Raising a lower bound a few operators at a time: 6 electrons in 5 orbitals of the triplet [NH]CC[S] with its H5–N–C2–C3 dihedral at 60°

The triplet C₂H₅NS (SMILES [NH]CC[S], with its heavy atoms numbered from the left), turned about its N–C2 bond so that the dihedral H5–N–C2–C3 is 60° (from 33°). Bond lengths in Å: N–C2 1.38. We keep 6 electrons in 5 localized ROHF/6-31G orbitals of the triplet, and freeze the other 34. Filled in the mean field: 1 = σ(N–C2), 2 = sp(N). Half filled: 3 = p(S), 4 = p(N). Empty: 5 = σ*(N–C2).

Let a_p and b_p remove an up and a down electron from orbital p, and E_pq = a_p†a_q + b_p†b_q. Then H = Σ h_pq E_pq + ½ Σ (pq|rs) (E_pq E_rs − δ_qr E_ps) is defined by these rounded integrals, with h_pq = h_qp and (pq|rs) = (qp|rs) = (rs|pq). Any others are set to zero. That can drop small repulsion integrals, apart from their mean field, which we add to h. With that and the rounding, this H is only a model of the active space. Energies are in millihartree.
h11 = −3385, h22 = −2999, h33 = −1155, h44 = −2811, h55 = −2181, h12 = −204, h13 = 70, h14 = −6, h15 = −402, h23 = −40, h24 = −4, h25 = −60, h34 = −9, h35 = 80, h45 = 16
(11|11) = 772, (11|22) = 509, (11|33) = 161, (11|44) = 552, (11|55) = 691, (22|22) = 762, (22|33) = 128, (22|44) = 602, (22|55) = 500, (33|33) = 467, (33|44) = 139, (33|55) = 171, (44|44) = 643, (44|55) = 523, (55|55) = 674
(12|12) = 28, (13|13) = 2, (14|14) = 45, (15|15) = 168, (24|24) = 74, (25|25) = 33, (35|35) = 2, (45|45) = 27
(11|12) = 14, (11|13) = −25, (11|15) = 50, (11|23) = 8, (11|25) = 45, (11|35) = −18, (22|12) = 32, (22|13) = −19, (22|15) = 136, (22|23) = 21, (22|25) = −11, (22|35) = −19, (22|45) = −8, (33|12) = −2, (33|13) = 11, (33|14) = 2, (33|15) = −20, (33|23) = −11, (33|25) = 6, (33|35) = 15, (44|12) = 23, (44|13) = −19, (44|14) = 4, (44|15) = 135, (44|23) = 14, (44|24) = 4, (44|25) = 4, (44|35) = −19, (44|45) = −5, (55|12) = 7, (55|13) = −21, (55|14) = −4, (55|15) = 23, (55|23) = 8, (55|25) = 36, (55|35) = −15
(12|15) = 21, (12|25) = 21, (13|14) = 2, (13|15) = −7, (14|15) = 3, (14|24) = 32, (14|34) = −2, (14|45) = 31, (15|23) = 6, (15|25) = −11, (15|35) = −9, (15|45) = −5, (23|25) = −3, (24|25) = −3, (24|45) = 19, (34|45) = −2

E₀ is the lowest energy of this finite-basis H for 6 electrons with total spin 1. ⟨H⟩ is linear in the moments γ_pq = ⟨E_pq⟩ and Γ(pq|rs) = ⟨E_pq E_rs⟩ − δ_qr γ_ps, the spin-free one- and two-electron reduced density matrices (RDMs). As H is real, we can take the state to be real, with γ_pq = γ_qp and Γ(pq|rs) = Γ(rs|pq) = Γ(qp|sr). Minimizing ⟨H⟩ over all values of the moments that meet a chosen set of necessary conditions is a semidefinite program, and gives a lower bound (the variational 2-RDM method, or bootstrap).

Our operators are the excitations E_pq, the triplet excitations M_pq = √6 b_p†a_q, the singlet pairs S_pq = b_q a_p + b_p a_q, the triplet pairs T_pq = √6 a_q a_p, the hole pairs S† and T†, and c_p = √2 a_p and c†. The square roots only clear fractions. Averaging a state over all directions of its spin leaves γ and Γ unchanged, so we always do so, for trial states too. Then γ and Γ determine the averages of our operators' products. Normal ordering gives
⟨E_pq†E_rs⟩ = δ_pr γ_qs + Γ(qp|rs)
⟨M_pq†M_rs⟩ = 3δ_pr γ_qs − Γ(qp|rs) − 2Γ(qs|rp)

The N-representability conditions that we impose are:
- Sum rules, two for the number of electrons and one for the total spin: Σ γ_pp = 6, Σ_r Γ(pq|rr) = 5γ_pq and Σ Γ(pq|qp) = −10.
- Box bounds: 0 ≤ γ_pp ≤ 2, 0 ≤ Γ(pp|qq) ≤ 4, and any other γ is within ±1 and Γ within ±2.
- ⟨A†A⟩ ≥ 0 for each single operator A above.
- The square O†O has ⟨O†O⟩ ≥ 0 for every real combination O of the operators in a chosen basis, so that their moment matrix ⟨A†B⟩ is positive semidefinite. It has a block for each type of operator, and the constant 1 counts as type E. Complete blocks give the P (S, T), Q (S†, T†) and G (E, M) conditions.

This H is small enough to diagonalize, so we do that first. To make a trial state, we take the main kets of the exact lowest state, and optimize and round their amplitudes. This trial state, which we don't normalize, gives an upper bound. In its kets, pq creates the singlet pair a_p†b_q† + a_q†b_p†, pp creates a_p†b_p†, and a lone p creates a_p†.
ψ = 200|11 22 3 4⟩ − 15|22 55 3 4⟩ − 6|22 45 1 3⟩ − 4|11 55 3 4⟩ − 3|11 24 3 5⟩ − 3|12 55 3 4⟩ + 3|15 22 3 4⟩
Its energy is U ≈ −10331.466, and its correlation energy, counted from its first ket, is 15.5. The orbitals hold 1.99, 2.00, 1.00, 1.00 and 0.01 electrons. By the gap we mean U minus the lower bound, and by a gain or loss a rise or fall of the lower bound. We also solve with complete blocks beforehand, and use that bound and E₀ to judge our progress and decide when to stop.

We start from 50 operators, and add 4 by a quick search that, after each solve, takes the candidate with the highest estimated gain per operator. That gives this basis:
Complete blocks: S, S†, T, T†
Block E: E15, E25, E33, E44
The bound is then −10344.14.

At each step we look for single operators or small groups that would rule out the current minimizer, and shortlist them, mainly by cheap estimates that use ψ. We try each candidate by solving again, and keep the one that raises the bound most per operator. Those that we show or work through are picked afterwards: the winner, and a sample that favours large gains and violations. Choices are made before rounding, and ties or very near ties are broken arbitrarily. Gains, losses and computed bounds follow from the rounded gaps, so a very small gain or loss shows as zero. Moments, matrix entries, weights and other diagnostics are each rounded from unrounded values, so they can disagree in the last digits, or show as zero when small. Numbers are computed in floating point unless they are called proved. Proved bounds are rounded outwards, and the windows between them come from the printed numbers, as do percentages. By the minimizer we mean the optimal moments, taken near their analytic centre if they aren't unique.

The dual solution is a certificate: it writes ⟨H⟩ as the bound plus nonnegative terms, such as weighted squares. A term's slack is its value in ψ, so the slacks add up to the gap and show where the bound, or ψ, falls short. In a tight certificate, an operator's square can therefore have a large weight only if the operator nearly annihilates ψ. A certificate's split into squares isn't unique, so squares that we quote in different places can come from different splits. If a square averages to −v at the minimizer, forcing it up to zero should raise the bound by about kv²/2, where k is its stiffness. A new operator often gains more than that, since it allows other squares too. One extra solve gives the stiffness of every square: 1/k = gᵀ(∇²Φ)⁻¹g, where g is the gradient of that average with respect to the independent moments, and Φ = −μ Σ log det is the interior-point solver's barrier, summed over the blocks and scalar inequalities, at the central path's point with μ = gap/200.

Step 1. The gap is 12.67. We try 27 candidates, and show 9.
add | lowest eigenvector of the enlarged matrix | eigenvalue −v | eigenvector's square in ψ | k | kv²/2 | gain
E11 | 0.7 E15 − 0.7 E33 + 0.2 E11 + 0.2 E44 + … | −0.013 | 0.0063 | 8700 | 0.74 | 1.25
E12 | 0.6 E12 − 0.5 E15 + 0.4 E33 − 0.4 E44 + … | −0.018 | 0.0087 | 8700 | 1.4 | 1.72
E13 | 0.6 E13 + 0.6 E25 − 0.3 E33 + 0.3 E44 + … | −0.0089 | 0.0029 | 1100 | 0.04 | 0.08
E21 | 0.6 E25 − 0.5 E21 + 0.4 E15 − 0.3 E33 + … | −0.014 | 0.0011 | 2900 | 0.28 | 0.54
E22 | 0.7 E33 − 0.6 E15 − 0.3 E22 − 0.1 E44 + … | −0.037 | 0.0055 | 2400 | 1.6 | 3.11
E23 | 0.7 E23 − 0.6 E25 + 0.2 E15 + 0.2 E44 + … | −0.069 | 0.0025 | 200 | 0.48 | 0.76
E43 | 0.7 E43 + 0.7 E25 − 0.2 E15 − 0.09 E44 + … | −0.068 | 0.0024 | 5.0 | 0.01 | 0.00
E51 | 0.8 E15 − 0.4 E33 + 0.4 E44 + 0.1 E51 + … | −0.019 | 0.0045 | 29000 | 5.2 | 3.06
M15, M44, M51 | M15 − 0.1 M51 − 0.09 M44 | −0.028 | 0.021 | 3600 | 1.4 | 1.66
We keep E22, which counts the electrons in sp(N). To see why E33 and E22 go together, note that E33|11 22 3 4⟩ = 0.5 E22|11 22 3 4⟩. So this ket of ψ is annihilated by E33 − 0.5 E22. Its square averages to 0.001 in ψ, against 1.0 for E33 alone. The new certificate has E22 in the square of E33 − 0.66 E15 − 0.39 E44 − 0.31 E22 + …, with weight 139, and its cross terms with E22 supply 57 of the coefficient 272 of Γ(15|22) in ⟨H⟩.

Step 2. The gap is 9.56. We try 26 candidates, and show 10.
Terms with most slack, taking at most one from each block: the square of S14† + 0.49 S24† + 0.17 S45† − 0.08 S22† + … with weight 116 has 1.9; the square of S45 − 0.31 S55 + 0.15 S14 + 0.07 S24 + … with weight 68 has 1.3.
(a) The minimizer has Γ(15|15) = −0.20 (−0.15 in ψ; coefficient 168 in ⟨H⟩, counting every term with this moment) and Γ(14|45) = −0.13 (−0.05 in ψ; coefficient 62 in ⟨H⟩). For A = M15, B = M44 and C = M51,
⟨A†A⟩ = 3γ55 − 2Γ(11|55) − Γ(15|51) = 0.062
⟨A†B⟩ = −2Γ(14|45) − Γ(15|44) = 0.28, ⟨B†B⟩ = 3γ44 − 3Γ(44|44) = 2.97
⟨A†C⟩ = −3Γ(15|15) = 0.61, ⟨B†C⟩ = −2Γ(14|45) − Γ(15|44) = 0.28, ⟨C†C⟩ = 3γ11 − 2Γ(11|55) − Γ(15|51) = 5.93
So O = A − 0.1B − 0.1C has ⟨O†O⟩ = −0.021, against 0.021 in ψ.
Adding M15, M44 and M51 would give the enlarged matrix the lowest eigenvalue −0.021, whose eigenvector's square has stiffness 5200, which suggests a gain of 1.1. They gain 1.56.
(b) The minimizer has Γ(15|22) = −0.022 (0.000 in ψ; coefficient 272 in ⟨H⟩) and Γ(15|15) = −0.20 (−0.15 in ψ; coefficient 168 in ⟨H⟩). For A = E15, B = E33, C = E22 and D = E51,
⟨A†A⟩ = γ55 + Γ(15|51) = 0.020
⟨A†B⟩ = Γ(15|33) = 0.0021, ⟨B†B⟩ = γ33 + Γ(33|33) = 1.007
⟨A†C⟩ = Γ(15|22) = −0.022, ⟨B†C⟩ = Γ(22|33) = 1.988, ⟨C†C⟩ = γ22 + Γ(22|22) = 3.96
⟨A†D⟩ = Γ(15|15) = −0.203, ⟨B†D⟩ = Γ(15|33) = 0.002, ⟨C†D⟩ = Γ(15|22) = −0.02, ⟨D†D⟩ = γ11 + Γ(15|51) = 1.98
So O = A − 0.6B + 0.3C + 0.1D has ⟨O†O⟩ = −0.015, against 0.0018 in ψ.
Adding E51 would give eigenvalue −0.011 and stiffness 33000, so we expect 2.0. It gains 1.56.
Gains from other candidates: E13 → 0.07; E14 → 0.01; E24 → 0.02; E32 → 0.21; E35 → 0.53; E43 → 0.01; E45 → 0.04; M14, M24 and M54 → 0.18.
We keep E51, which moves an electron from σ(N–C2) to σ*(N–C2). Note that E15|22 55 3 4⟩ = E51|11 22 3 4⟩. These kets have amplitudes −15 and 200 in ψ, so they cancel in E15 + 0.075 E51. Its square averages to 0.00045 in ψ, against 0.012 for E15 alone. The new certificate has E51 in the square of E15 − 0.47 E33 + 0.19 E22 + 0.1 E51 + …, with weight 204, and its cross terms with E51 supply 40 of the coefficient 168 of Γ(15|15) in ⟨H⟩.

Step 3. The gap is 8.00. We try 25 candidates, and show 8.
(a) The minimizer has Γ(15|23) = −0.113 (0.00 in ψ; coefficient 12 in ⟨H⟩), Γ(15|15) = −0.189 (−0.15 in ψ; coefficient 168 in ⟨H⟩), γ11 = 1.98, γ22 = 1.99, γ55 = 0.020, Γ(15|32) = −0.01, Γ(15|51) = −0.002 and Γ(23|32) = −1.00. For O = E15 + 0.1 E32 + 0.1 E51,
⟨O†O⟩ = [γ55 + Γ(15|51)] + 0.01[γ22 + Γ(23|32)] + 0.01[γ11 + Γ(15|51)] + 0.2Γ(15|23) + 0.2Γ(15|15) + 0.02Γ(15|32) = 0.0180 + 0.0099 + 0.0198 − 0.0226 − 0.0378 − 0.0002 = −0.0129, against 0.012 in ψ.
Adding E32 would give eigenvalue −0.013 and stiffness 4300, so we expect 0.36. It gains 0.92.
(b) The minimizer has Γ(15|15) = −0.19 (−0.15 in ψ; coefficient 168 in ⟨H⟩) and γ35 = 0.005 (0.000 in ψ; coefficient 160 in ⟨H⟩). For A = E15, B = E13 and C = E51,
⟨A†A⟩ = γ55 + Γ(15|51) = 0.0182
⟨A†B⟩ = γ35 + Γ(13|51) = 0.0024, ⟨B†B⟩ = γ33 + Γ(13|31) = 0.0024
⟨A†C⟩ = Γ(15|15) = −0.189, ⟨B†C⟩ = Γ(13|15) = 0.016, ⟨C†C⟩ = γ11 + Γ(15|51) = 1.98
So O = A − 0.8B + 0.1C has ⟨O†O⟩ = −0.0047, against 0.0055 in ψ.
Adding E13 would give eigenvalue −0.0033 and stiffness 8200, so we expect 0.04. It gains 0.19.
(c) The minimizer has γ35 = 0.005 (0.000 in ψ; coefficient 160 in ⟨H⟩), Γ(23|52) = 0.004 (0.000 in ψ; coefficient −6 in ⟨H⟩), Γ(25|52) = −0.019 (−0.013 in ψ; coefficient 33 in ⟨H⟩), γ33 = 1.000 and Γ(23|32) = −1.000. For O = E23 − 0.9 E25,
⟨O†O⟩ = [γ33 + Γ(23|32)] + 0.81[γ55 + Γ(25|52)] − 1.8[γ35 + Γ(23|52)] = 0.0000 + 0.0008 − 0.0162 = −0.0154, against 0.0020 in ψ.
Adding E23 would give eigenvalue −0.030 and stiffness 1800, so we expect 0.81. It gains 0.89.
Gains from other candidates: E21 → 0.75; E34 → 0.00; E43 → 0.01; M14, M24 and M54 → 0.21; M15, M44 and M51 → 1.49.
We keep E32, which moves an electron from sp(N) to p(S). The new certificate has E32 in the square of E15 − 0.36 E33 + 0.14 E22 + 0.021 E32 + …, with weight 269, and its cross terms with E32 supply 11 of the coefficient 12 of Γ(15|23) in ⟨H⟩.

Step 4. The gap is 7.08. We try 24 candidates, and show 9.
Slack in each block or other part of the certificate, leaving out any that rounds to zero: single operators 0.7, E 0.5, S 2.3, S† 2.5, T 0.1, T† 1.0.
Terms with most slack: the square of S14† + 0.44 S24† + 0.16 S45† − 0.08 S22† + … with weight 115 has 1.6; the square of S45 − 0.17 S55 + 0.14 S14 + 0.05 S24 + … with weight 83 has 1.3; the square of M55 with weight 95 has 0.5.
(a) The minimizer has Γ(12|44) = 0.013 (0.002 in ψ; coefficient 46 in ⟨H⟩) and Γ(12|33) = −0.003 (0.002 in ψ; coefficient −4 in ⟨H⟩). For A = E21, B = E33 and C = E44,
⟨A†A⟩ = γ11 + Γ(12|21) = 0.004
⟨A†B⟩ = Γ(12|33) = −0.003, ⟨B†B⟩ = γ33 + Γ(33|33) = 1.001
⟨A†C⟩ = Γ(12|44) = 0.013, ⟨B†C⟩ = Γ(33|44) = 1.005, ⟨C†C⟩ = γ44 + Γ(44|44) = 1.018
So O = A + 0.7B − 0.7C has ⟨O†O⟩ = −0.014, against 0.0021 in ψ.
Adding E21 would give eigenvalue −0.0076 and stiffness 9700, so we expect 0.28. It gains 0.46.
(b) The minimizer has Γ(14|45) = −0.14 (−0.05 in ψ; coefficient 62 in ⟨H⟩) and Γ(15|15) = −0.18 (−0.15 in ψ; coefficient 168 in ⟨H⟩). For A = M15, B = M44 and C = M51,
⟨A†A⟩ = 3γ55 − 2Γ(11|55) − Γ(15|51) = 0.054
⟨A†B⟩ = −2Γ(14|45) − Γ(15|44) = 0.28, ⟨B†B⟩ = 3γ44 − 3Γ(44|44) = 2.98
⟨A†C⟩ = −3Γ(15|15) = 0.55, ⟨B†C⟩ = −2Γ(14|45) − Γ(15|44) = 0.28, ⟨C†C⟩ = 3γ11 − 2Γ(11|55) − Γ(15|51) = 5.94
So O = A − 0.1B − 0.1C has ⟨O†O⟩ = −0.017, against 0.021 in ψ.
Adding M15, M44 and M51 would give eigenvalue −0.019 and stiffness 6500, so we expect 1.2. They gain 1.57.
Gains from other candidates: E12 → 0.16; E13 → 0.21; E23 → 0.31; E24 → 0.00; E43 → 0.01; M14 and M24 → 0.07; M23 and M55 → 0.08.
We keep M15, M44 and M51. Note that M15|22 55 3 4⟩ = −M51|11 22 3 4⟩. These kets have amplitudes −15 and 200 in ψ, so they cancel in M15 − 0.075 M51. Its square averages to 0.0040 in ψ, against 0.037 for M15 alone. The new certificate has M51 in the square of M15 − 0.08 M51 − 0.06 M44, with weight 135, and its cross terms with M51 supply 67 of the coefficient 168 of Γ(15|15) in ⟨H⟩.

Step 5. The gap is 5.51. We try 45 candidates, and show 6.
The off-diagonal moments that lower the minimizer's energy most, relative to ψ, are Γ(15|22) = −0.012 (0.000 in ψ; coefficient 272 in ⟨H⟩), Γ(14|45) = −0.10 (−0.05 in ψ; coefficient 62 in ⟨H⟩), Γ(15|15) = −0.167 (−0.149 in ψ; coefficient 168 in ⟨H⟩) and Γ(11|25) = 0.001 (0.029 in ψ; coefficient 90 in ⟨H⟩).
add | eigenvector | −v | in ψ | k | kv²/2 | gain
E23 | 0.7 E23 + 0.5 E44 + 0.4 E15 − 0.2 E22 + … | −0.022 | 0.0026 | 1400 | 0.34 | 0.22
E43 | 0.7 E43 − 0.7 E15 + 0.3 E25 − 0.06 E51 + … | −0.075 | 0.0019 | 5.8 | 0.02 | 0.01
M25 | 0.7 M15 + 0.7 M25 − 0.08 M44 − 0.04 M51 | −0.0091 | 0.0073 | 6400 | 0.26 | 0.40
M25, M35, M45 | 0.7 M25 − 0.4 M45 + 0.4 M35 + 0.4 M15 + … | −0.026 | 0.013 | 270 | 0.09 | 0.47
M33 | M15 − 0.08 M51 − 0.07 M44 + 0.03 M33 | −0.0017 | 0.0068 | 7900 | 0.01 | 0.03
M52 | M15 − 0.08 M51 − 0.06 M44 + 0.022 M52 | −0.0028 | 0.0041 | 48000 | 0.19 | 0.28
We keep M25, which moves an electron from σ*(N–C2) to sp(N) and flips its spin. Since M25 puts an electron into the nearly full sp(N), it nearly annihilates ψ, and its square averages to only 0.0044 there. The new certificate has M25 in the square of M15 + 0.34 M25 − 0.08 M44 − 0.07 M51, with weight 123, and its cross terms with M25 supply 13 of the coefficient 38 of Γ(24|45) in ⟨H⟩.

Step 6. The gap is 5.11. We try 45 candidates.
Terms with most slack: the square of M15 + 0.34 M25 − 0.08 M44 − 0.07 M51 with weight 123 has 0.8; the square of S14† + 0.72 S24† + 0.21 S11† − 0.19 S22† + … with weight 56 has 0.6; the square of S55 − 0.76 S45 + 0.12 S25 − 0.09 S14 + … with weight 50 has 0.5.
As a check, we then solve for each operator not yet in block E, with these gains: the constant → 0.45; E11 → 0.09; E12 → 0.07; E13 → 0.18; E14 → 0.01; E21 → 0.16; E23 → 0.36; E24 → 0.01; E31 → 0.02; E34 → 0.00; E35 → 0.15; E41 → 0.01; E42 → 0.01; E43 → 0.01; E45 → 0.01; E52 → 0.36; E53 → 0.03; E54 → 0.01; E55 → 0.01.
And for each not yet in block M: M11 → 0.01; M12 → 0.01; M13 → 0.08; M14 → 0.00; M21 → 0.00; M22 → 0.01; M23 → 0.00; M24 → 0.01; M31 → 0.04; M32 → 0.00; M33 → 0.05; M34 → 0.00; M35 → 0.06; M41 → 0.00; M42 → 0.01; M43 → 0.01; M45 → 0.01; M52 → 0.26; M53 → 0.04; M54 → 0.01; M55 → 0.05.
The best of these is also the best of our candidates. We keep the constant.

Step 7. The gap is 4.66. We try 43 candidates, and show 10.
Slack by part: single operators 0.69, E 0.58, M 0.66, S 1.01, S† 1.09, T 0.11, T† 0.52.
add | eigenvector | −v | in ψ | k | kv²/2 | gain
E23 | 0.7 E23 + 0.6 E44 + 0.3 E15 − 0.2 E33 + … | −0.018 | 0.0020 | 990 | 0.16 | 0.25
E24 | 0.7 E33 − 0.4 E24 − 0.4 E15 − 0.3 + … | −0.00081 | 0.00037 | 450 | <0.01 | 0.00
E43 | 0.7 E43 − 0.7 E15 − 0.1 E25 − 0.05 E51 + … | −0.090 | 0.0015 | 6.8 | 0.03 | 0.02
E52 | 0.7 E15 − 0.7 E25 + 0.1 E22 − 0.04 E52 + … | −0.0023 | 0.0014 | 26000 | 0.07 | 0.36
M13 | 0.9 M15 − 0.4 M13 − 0.08 M51 − 0.08 M25 + … | −0.0034 | 0.0075 | 8900 | 0.05 | 0.14
M13, M52 | 0.8 M15 − 0.6 M25 − 0.3 M13 − 0.08 M51 + … | −0.011 | 0.0059 | 4200 | 0.25 | 0.52
M14 | M15 + 0.2 M25 + 0.09 M14 − 0.07 M51 + … | −0.00030 | 0.0043 | 120000 | 0.01 | 0.02
M24 | 0.9 M15 + 0.3 M24 + 0.2 M25 − 0.07 M51 + … | −0.00076 | 0.0037 | 2500 | <0.01 | 0.00
M31, M52 | 0.8 M15 − 0.6 M25 − 0.08 M51 + 0.04 M31 + … | −0.012 | 0.0077 | 3600 | 0.26 | 0.48
M45 | 0.7 M15 + 0.7 M25 − 0.3 M45 − 0.06 M44 + … | −0.00069 | 0.0048 | 870 | <0.01 | 0.00
We keep E52, which moves an electron from sp(N) to σ*(N–C2). The new certificate has E52 in the square of E15 + 0.46 E22 − 0.03 E52 − 1.31 + …, with weight 174, and its cross terms with E52 supply −11 of the coefficient −22 of Γ(15|25) in ⟨H⟩.

Step 8. The gap is 4.30. We try 42 candidates, and show 10.
(a) The minimizer has Γ(23|44) = −0.032 (0.000 in ψ; coefficient 28 in ⟨H⟩). For A = E23, B = E44 and C = E22,
⟨A†A⟩ = γ33 + Γ(23|32) = 0.002
⟨A†B⟩ = Γ(23|44) = −0.032, ⟨B†B⟩ = γ44 + Γ(44|44) = 1.008
⟨A†C⟩ = γ23 + Γ(22|23) = −0.023, ⟨B†C⟩ = Γ(22|44) = 1.999, ⟨C†C⟩ = γ22 + Γ(22|22) = 3.99
So O = A + 0.8B − 0.4C has ⟨O†O⟩ = −0.027, against 0.0012 in ψ.
Adding E23 would give eigenvalue −0.018 and stiffness 900, so we expect 0.15. It gains 0.24.
(b) The minimizer has Γ(22|55) = 0.0297 (0.0263 in ψ) and Γ(25|25) = −0.057 (−0.040 in ψ; coefficient 33 in ⟨H⟩). For A = M25, B = M44, C = M52 and D = M31,
⟨A†A⟩ = 3γ55 − 2Γ(22|55) − Γ(25|52) = 0.0059
⟨A†B⟩ = −2Γ(24|45) − Γ(25|44) = 0.095, ⟨B†B⟩ = 3γ44 − 3Γ(44|44) = 2.99
⟨A†C⟩ = −3Γ(25|25) = 0.171, ⟨B†C⟩ = −2Γ(24|45) − Γ(25|44) = 0.10, ⟨C†C⟩ = 3γ22 − 2Γ(22|55) − Γ(25|52) = 5.94
⟨A†D⟩ = −Γ(13|25) − 2Γ(15|23) = 0.046, ⟨B†D⟩ = −Γ(13|44) − 2Γ(14|43) = −0.01, ⟨C†D⟩ = −2Γ(12|53) − Γ(13|52) = 0.00, ⟨D†D⟩ = 3γ11 − 2Γ(11|33) − Γ(13|31) = 2.97
So O = A − 0.03B − 0.03C − 0.02D has ⟨O†O⟩ = −0.0025, against 0.0039 in ψ.
Adding M31 and M52 would give eigenvalue −0.011 and stiffness 3300, so we expect 0.20. They gain 0.39, and separately they gain 0.19 and 0.12.
Gains from other candidates: E21 → 0.19; E34 → 0.02; E43 → 0.02; M13, M31 and M52 → 0.43; M31 → 0.19; M33 → 0.05; M43 → 0.01; M52 → 0.12.
We keep E23, which moves an electron from p(S) to sp(N). Since E23 puts an electron into the nearly full sp(N), it nearly annihilates ψ, and its square averages to only 0.0008 there. The new certificate has E23 in the square of E15 − 0.56 E25 + 0.37 E44 + 0.09 E23 − 0.99 + …, with weight 133, and its cross terms with E23 supply 9.2 of the coefficient 28 of Γ(23|44) in ⟨H⟩.

Step 9. The gap is 4.06. We try 42 candidates, and show 9.
Off the diagonal, the energy is lowered most by Γ(15|22) = −0.011 (0.000 in ψ; coefficient 272 in ⟨H⟩), Γ(15|15) = −0.164 (−0.149 in ψ; coefficient 168 in ⟨H⟩), Γ(14|45) = −0.09 (−0.05 in ψ; coefficient 62 in ⟨H⟩) and Γ(11|25) = 0.009 (0.029 in ψ; coefficient 90 in ⟨H⟩).
add | eigenvector | −v | in ψ | k | kv²/2 | gain
E13 | 0.8 E13 − 0.5 E15 − 0.3 E23 + 0.2 E33 + … | −0.0039 | 0.0055 | 5600 | 0.04 | 0.09
E41 | 0.8 E25 − 0.5 E15 + 0.2 E44 − 0.04 E41 + … | −0.0014 | 0.0022 | 1400 | <0.01 | 0.01
E43 | 0.7 E43 − 0.7 E15 − 0.2 E25 − 0.07 E23 + … | −0.076 | 0.0010 | 6.1 | 0.02 | 0.02
M13, M31, M52 | 0.8 M15 − 0.6 M25 − 0.3 M13 − 0.08 M51 + … | −0.014 | 0.0073 | 2600 | 0.25 | 0.37
M31 | 0.9 M15 − 0.4 M25 − 0.08 M51 + 0.04 M31 + … | −0.0042 | 0.0085 | 6200 | 0.05 | 0.17
M31, M52 | 0.7 M15 − 0.7 M25 − 0.07 M51 + 0.04 M31 + … | −0.011 | 0.0051 | 3300 | 0.20 | 0.35
M41 | 0.7 M25 + 0.7 M15 − 0.06 M44 − 0.021 M41 + … | −0.0013 | 0.0041 | 4800 | <0.01 | 0.01
M43 | 0.9 M15 + 0.3 M25 − 0.07 M51 − 0.04 M43 + … | −0.0031 | 0.0064 | 930 | <0.01 | 0.00
M52 | 0.8 M25 − 0.6 M15 + 0.07 M51 − 0.03 M52 + … | −0.0072 | 0.0011 | 2700 | 0.07 | 0.12
We keep M31 and M52. The new certificate has M52 in the square of M15 − 0.08 M51 − 0.05 M44 + 0.018 M52 + …, with weight 102, and its cross terms with M52 supply −11 of the coefficient −22 of Γ(15|25) in ⟨H⟩.

Step 10. The gap is 3.71. We try 40 candidates, and show 11.
(a) The minimizer has Γ(12|44) = 0.008 (0.002 in ψ; coefficient 46 in ⟨H⟩) and Γ(12|33) = −0.0012 (0.0022 in ψ; coefficient −4 in ⟨H⟩). For A = E21, B = E33 and C = E44,
⟨A†A⟩ = γ11 + Γ(12|21) = 0
⟨A†B⟩ = Γ(12|33) = −0.0012, ⟨B†B⟩ = γ33 + Γ(33|33) = 1.006
⟨A†C⟩ = Γ(12|44) = 0.0077, ⟨B†C⟩ = Γ(33|44) = 1.004, ⟨C†C⟩ = γ44 + Γ(44|44) = 1.007
So O = A + 0.6B − 0.6C has ⟨O†O⟩ = −0.0089, against 0.0021 in ψ.
Adding E21 would give eigenvalue −0.0060 and stiffness 7800, so we expect 0.14. It gains 0.24.
(b) The minimizer has Γ(15|15) = −0.161 (−0.149 in ψ; coefficient 168 in ⟨H⟩) and Γ(14|45) = −0.080 (−0.048 in ψ; coefficient 62 in ⟨H⟩). For A = M15, B = M51, C = M44 and D = M41,
⟨A†A⟩ = 3γ55 − 2Γ(11|55) − Γ(15|51) = 0.04947
⟨A†B⟩ = −3Γ(15|15) = 0.4838, ⟨B†B⟩ = 3γ11 − 2Γ(11|55) − Γ(15|51) = 5.949
⟨A†C⟩ = −2Γ(14|45) − Γ(15|44) = 0.1654, ⟨B†C⟩ = −2Γ(14|45) − Γ(15|44) = 0.165, ⟨C†C⟩ = 3γ44 − 3Γ(44|44) = 2.99
⟨A†D⟩ = −3Γ(14|15) = 0.0963, ⟨B†D⟩ = −2Γ(11|45) − Γ(14|51) = 0.01, ⟨C†D⟩ = 3γ14 − 3Γ(14|44) = 0.00, ⟨D†D⟩ = 3γ11 − 2Γ(11|44) − Γ(14|41) = 2.98
So O = A − 0.08B − 0.05C − 0.03D has ⟨O†O⟩ = −0.00066, against 0.0056 in ψ.
Adding M41 would give eigenvalue −0.0054 and stiffness 1300, so we expect 0.02. It gains 0.13.
Gains from other candidates: E14 → 0.02; E42 → 0.01; E43 → 0.05; E45 → 0.04; M13 → 0.02; M33, M41 and M45 → 0.16; M41 and M45 → 0.13; M43 → 0.01; M53 → 0.10.
We keep E21, which moves an electron from σ(N–C2) to sp(N). The new certificate has E21 in the square of E44 − 0.73 E21 + 0.45 E15 − 1.26 + …, with weight 42.

Step 11. The gap is 3.47. We try 39 candidates, and show 8.
Terms with most slack: the square of M55 with weight 83 has 0.44; the square of M15 + 0.22 M25 − 0.08 M51 − 0.06 M44 + … with weight 194 has 0.44; the square of S14† + 0.82 S24† − 0.26 S22† + 0.13 S45† + … with weight 57 has 0.39.
(a) The minimizer has Γ(35|44) = 0.009 (0.000 in ψ; coefficient −38 in ⟨H⟩) and Γ(33|44) = 1.004 (1.000 in ψ). For A = E21, B = E33, C = E44 and D = E35,
⟨A†A⟩ = γ11 + Γ(12|21) = 0.0039
⟨A†B⟩ = Γ(12|33) = 0.0009, ⟨B†B⟩ = γ33 + Γ(33|33) = 1.0053
⟨A†C⟩ = Γ(12|44) = 0.0054, ⟨B†C⟩ = Γ(33|44) = 1.0043, ⟨C†C⟩ = γ44 + Γ(44|44) = 1.0094
⟨A†D⟩ = Γ(12|35) = −0.0036, ⟨B†D⟩ = γ35 + Γ(33|35) = 0.0013, ⟨C†D⟩ = Γ(35|44) = 0.0087, ⟨D†D⟩ = γ55 + Γ(35|53) = 0.009
So O = A + 0.9B − 0.9C + 0.8D has ⟨O†O⟩ = −0.010, against 0.0064 in ψ.
Adding E35 would give eigenvalue −0.0045 and stiffness 4100, so we expect 0.04. It gains 0.14.
(b) The minimizer has Γ(15|34) = 0.042 (0.00 in ψ; coefficient 0 in ⟨H⟩), γ33 = 1.002, γ55 = 0.02, Γ(15|51) = 0.00 and Γ(34|43) = −0.999. For O = E43 − 0.8 E15,
⟨O†O⟩ = [γ33 + Γ(34|43)] + 0.64[γ55 + Γ(15|51)] − 1.6Γ(15|34) = 0.003 + 0.013 − 0.067 = −0.051, against 0.0085 in ψ.
Adding E43 would give eigenvalue −0.045 and stiffness 4.2, so we expect less than 0.01. It gains 0.04.
Gains from other candidates: E55 → 0.01; M14 → 0.08; M21 → 0.12; M41 → 0.11; M45 → 0.00; M53 → 0.10.
We keep E35, which moves an electron from σ*(N–C2) to p(S). The new certificate has E35 in the square of E33 − 0.72 E15 − 0.28 E44 + 0.16 E35 − 0.74 + …, with weight 112, and its cross terms with E35 supply −10 of the coefficient −38 of Γ(35|44) in ⟨H⟩.

Step 12. The gap is 3.33. We try 38 candidates, and show 8.
(a) The minimizer has Γ(33|44) = 1.004 (1.000 in ψ) and Γ(12|44) = 0.006 (0.002 in ψ; coefficient 46 in ⟨H⟩). For A = E33, B = E44, C = E21 and D = E11,
⟨A†A⟩ = γ33 + Γ(33|33) = 1.00350
⟨A†B⟩ = Γ(33|44) = 1.00414, ⟨B†B⟩ = γ44 + Γ(44|44) = 1.0108
⟨A†C⟩ = Γ(12|33) = 0.00074, ⟨B†C⟩ = Γ(12|44) = 0.0062, ⟨C†C⟩ = γ11 + Γ(12|21) = 0.0060
⟨A†D⟩ = Γ(11|33) = 1.9907, ⟨B†D⟩ = Γ(11|44) = 1.9810, ⟨C†D⟩ = Γ(11|12) = −0.0005, ⟨D†D⟩ = γ11 + Γ(11|11) = 3.968
So O = A − 0.6B + 0.4C − 0.2D has ⟨O†O⟩ = −0.0010, against 0.0020 in ψ.
Adding E11 would give eigenvalue −0.0016 and stiffness 16000, so we expect 0.02. It gains 0.04.
(b) The minimizer has Γ(15|34) = 0.06 (0.00 in ψ; coefficient 0 in ⟨H⟩) and Γ(15|43) = 0.004 (0.000 in ψ; coefficient 0 in ⟨H⟩). For A = E15, B = E34 and C = E51,
⟨A†A⟩ = γ55 + Γ(15|51) = 0.016
⟨A†B⟩ = Γ(15|43) = 0.0040, ⟨B†B⟩ = γ44 + Γ(34|43) = 0.004
⟨A†C⟩ = Γ(15|15) = −0.160, ⟨B†C⟩ = Γ(15|34) = 0.061, ⟨C†C⟩ = γ11 + Γ(15|51) = 1.98
So O = A − B + 0.1C has ⟨O†O⟩ = −0.012, against 0.0028 in ψ.
Adding E34 would give eigenvalue −0.0087 and stiffness 10, so we expect less than 0.01. It gains 0.02.
Gains from other candidates: E43 → 0.04; E45 → 0.07; M12 and M21 → 0.17; M13 → 0.03; M14 → 0.11; M41 → 0.13.
We keep M41, which moves an electron from σ(N–C2) to p(N) and flips its spin. The new certificate has M41 in the square of M15 − 0.08 M51 + 0.06 M25 − 0.004 M41 + …, with weight 206, and its cross terms with M41 supply 5.5 of the coefficient 6 of Γ(14|15) in ⟨H⟩.

In tables, O combines the new operators, and perhaps some already in the basis, so that its square has a negative average at the minimizer.

Steps 13 to 19, showing only what we keep:
step | gap | add | O | ⟨O†O⟩ | in ψ | gain
13 | 3.20 | M21 | M15 − 0.9 M21 + 0.7 M25 − 0.07 M44 − 0.07 M51 | −0.0073 | 0.0055 | 0.13
14 | 3.07 | M53 | M15 + 0.4 M25 − 0.07 M51 − 0.06 M44 + 0.02 M53 | −0.00068 | 0.0034 | 0.09
15 | 2.979 | M12 | M21 + 0.4 M12 | −0.0025 | 0.0026 | 0.064
16 | 2.915 | E13 | E44 + 0.9 E13 − 0.5 E21 − 1 | −0.0038 | 0.0054 | 0.056
17 | 2.859 | M13 | M15 − 0.2 M13 − 0.08 M51 − 0.04 M44 + 0.017 M52 + 0.01 M31 | −0.00042 | 0.0017 | 0.059
18 | 2.800 | M11 | M11 − 0.7 M21 − 0.5 M12 | −0.012 | 0.0033 | 0.068
19 | 2.732 | E34 | E33 − 0.8 E15 − 0.7 E34 − 0.04 E51 − 1 | −0.0017 | 0.0016 | 0.063

With 22 operators added, the bound is −10334.135 and the gap is 2.669. We stop here, because little is left to gain in this way.

To judge what completing one block would gain, we can add up kv²/2 over the negative eigenvectors that it would have at the last minimizer:
block | lowest eigenvalue | Σ kv²/2 | gain
E | −0.081 | 0.047 | 0.310
M | −0.016 | 0.023 | 0.255
Completing every block, which gives all of P, Q and G, would leave a gap of 2.171. Adding the T1 and T2 conditions as well, ⟨O†O + OO†⟩ ≥ 0 for every cubic O, would leave 0.337.

To see which of the first 18 choices still matter, we take each out of the final basis in turn:
operators | gain when added | loss if removed now
E22 | 3.11 | 0.54
E51 | 1.56 | 1.78
E32 | 0.92 | 0.41
M15, M44, M51 | 1.57 | 3.05
M25 | 0.40 | 0.52
1 | 0.45 | 1.11
E52 | 0.36 | 0.252
E23 | 0.24 | 0.282
M31, M52 | 0.35 | 0.54
E21 | 0.24 | 0.43
E35 | 0.14 | 0.228
M41 | 0.13 | 0.169
M21 | 0.13 | 0.242
M53 | 0.09 | 0.110
M12 | 0.064 | 0.128
E13 | 0.056 | 0.082
M13 | 0.059 | 0.076
M11 | 0.068 | 0.075

The sum-of-squares certificate for the conditions that we chose, rounded to rational numbers and verified in exact arithmetic, proves E₀ ≥ −10334.135. These are some of its main squares:
weight | operator | slack
342 | E33 + 0.46 E44 + 0.39 E22 − 2.25 + … | 0.17
244 | M15 + 0.13 M25 − 0.09 M21 − 0.08 M51 + … | 0.36
154 | S24† + 0.4 S14† + 0.07 S45† − 0.04 S25† + … | 0.15
110 | E15 + 0.59 E44 − 0.56 E25 − 1.25 + … | 0.21
105 | S22† + 0.34 S12† + 0.17 S44† + 0.14 S11† + … | 0.08
83 | S55 − 0.47 S15 + 0.1 S25 + 0.08 S11 + … | 0.14
Note that E33|11 22 3 4⟩ = |11 22 3 4⟩. So this ket of ψ is annihilated by E33 − 1. Its square averages to 0 in ψ, against 1.0 for E33 alone.

With the trial state, we have proved −10334.135 ≤ E₀ ≤ −10331.466, a window of 2.669, or 17% of ψ's correlation energy. Our earlier diagonalization gave E₀ ≈ −10331.750, so the lower bound is off by 2.385 and the upper by 0.284.